Grand potential of free fermions on the dual bow-tie lattice with two types of bond at T = 1

The infinite dual bow-tie lattice has sites A, B and C in each cell (r₁,r₂). With a bare letter meaning cell 0, the bonds of type 1 are the translates of A–B, A–C(0,−1) and B–C; those of type 2 are the translates of A–B(1,0) and B–C(−1,0). Spinless fermions hop with the one-particle matrix h, whose elements are −1 on type 1 and −2 on type 2, with site energies −1 on A, C and 1 on B measured from the chemical potential. With Boltzmann's constant 1, bound W = −1/6 − T ln 2 − Ω, where Ω is the grand potential per site.

Bounds are rounded outwards (lower ones down, upper ones up), and the gaps between them come from the printed numbers.

Over h's eigenvalues ε, Ω = ⟨ε⟩/2 − T⟨ln 2cosh(ε/2T)⟩. So W is the mean of g(x) = ln cosh((1/2)√x) over the spectrum of x = h². As a sum of T ln(1 + x/ν²) over Matsubara frequencies ν, g has derivatives of alternating sign. The absolute entries of h map the site weights (3, 4, 3) to (18, 22, 18), at most 6 times as much, so x ≤ 36.

Summing the squares in a row of hᵏ gives the diagonal of h²ᵏ.
At A and C, h²: 2² + 3×1² = 7; h⁴: 7² + 5² + 6×2² + 1² = 99; h⁶: 28² + 20² + 14² + 9² + 8² + 3×5² + 3×4² + 9×2² + 1² = 1685; h⁸: 99² + 86² + 2×50² + 2×48² + 42² + 30² + 28² + 2×12² + 2×10² + 9² + 6×8² + 6² + 5² + 6×4² + 4×2² = 31379.
At B, h²: 2×2² + 3×1² = 11; h⁴: 11² + 2×4² + 2×2² + 2×1² = 163; h⁶: 2×28² + 2×20² + 11² + 2×8² + 2×5² + 4×4² + 6×2² + 2×1² = 2757; h⁸: 163² + 2×92² + 2×42² + 2×30² + 2×16² + 4×12² + 2×9² + 2×6² + 4×4² + 4×2² = 50227.

For k = 0, 1, …, the moments mₖ = ⟨xᵏ⟩ begin 1, 25/3, 361/3, 6127/3, 112985/3, 2193715/3, 44161159/3, 913585537/3. The means of (36 − x)xᵏ begin 83/3, 539/3, 6869/3, 107587/3, 1873745/3, 34812581/3.

A Gauss, Radau or Lobatto rule replaces the spectrum by a few weighted nodes with the same moments up to order K, fixing none, one or both ends of x's range as nodes. The others are the roots of a polynomial that is orthogonal under the weight which vanishes at those ends. The rule integrates a Hermite interpolant of g, whose remainder has one sign, so rules with a node at 0 give lower bounds and the others upper bounds.
K = 1: Lobatto gives (83/108) g(0) + (25/108) g(36), so W ≥ 0.534.
   Gauss gives g(25/3), so W ≤ 0.805.
K = 2: Radau gives (458/1083) g(0) + (625/1083) g(361/25), so W ≥ 0.709.
   Radau gives 0.9377 g(539/83) + (458/7347) g(36) ≈ 0.6154 + 0.1440, so W ≤ 0.760.
K = 3: Lobatto gives 0.3769 g(0) + 0.6062 g(6869/539) + 0.01688 g(36) ≈ 0 + 0.6787 + 0.0390, so W ≥ 0.717.
   Gauss, from the roots of 229x² − 4678x + 11427, gives 0.6275 g(2.837) + 0.3725 g(17.59) ≈ 0.200 + 0.529, so W ≤ 0.729.
K = 4: Radau, from the roots of 11427x² − 306389x + 1623728, gives 0.27439 g(0) + 0.47646 g(7.2716) + 0.24915 g(19.541) ≈ 0 + 0.3432 + 0.3810, so W ≥ 0.7242.
   Radau, from the roots of 139803x² − 2613665x + 5403116, gives 0.5794 g(2.367) + 0.415744 g(16.3284) + 0.004817 g(36) ≈ 0.1568 + 0.5591 + 0.0111, so W ≤ 0.7270.
K = 5: Lobatto, from the roots of x² − 25.0720x + 119.912, gives 0.2554 g(0) + 0.45617 g(6.4336) + 0.287074 g(18.6384) + 0.001331 g(36) ≈ 0 + 0.29708 + 0.42450 + 0.00307, so W ≥ 0.72465.
   Gauss, from the roots of 668303x³ − 21915067x² + 176593964x − 199400798, gives 0.442068 g(1.3442) + 0.381786 g(10.6968) + 0.176146 g(20.751) ≈ 0.07046 + 0.37393 + 0.28095, so W ≤ 0.72534.

Gaps are relative to the last row's midpoint, W ≈ 0.725, and K = 9 is skipped.
K | W ≥ | W ≤ | gap/W
6 | 0.72501 | 0.72521 | 0.028%
7 | 0.725040 | 0.725088 | 0.0066%
8 | 0.725064 | 0.725079 | 0.0021%
10 | 0.7250688 | 0.7250699 | 0.00015%
11 | 0.72506901 | 0.72506931 | 4.1×10⁻⁵%
These rules and 20 exact moments took 0.1 s. The high-temperature series begins 25/24 − 361/576 + 6127/8640 − 384149/387072 ≈ 0.1316, with growing terms from the second on. At K = 8, knowing only x ≤ 72 gives W ≤ 0.725083, and having no ceiling W ≤ 0.725088, which multiply the gap by 1.3 and 1.6.

Now reverse the hopping's sign on the bond A–B and its translates.
At A and C, h²: 2² + 3×1² = 7; h⁴: 7² + 3² + 6×2² + 1² = 83; h⁶: 24² + 14² + 12² + 9² + 3×3² + 9×2² + 1² = 1061.
At B, h²: 2×2² + 3×1² = 11; h⁴: 11² + 2×2² + 2×1² = 131; h⁶: 2×24² + 2×12² + 11² + 2×3² + 6×2² + 2×1² = 1605.
The moments become 1, 25/3, 99, 3727/3, 48089/3, 634195/3, …, first differing at m₂. With the same K for both models, it takes K = 3 to prove that this lowers Ω, by W ≥ 0.746 against the old bound, W ≤ 0.729.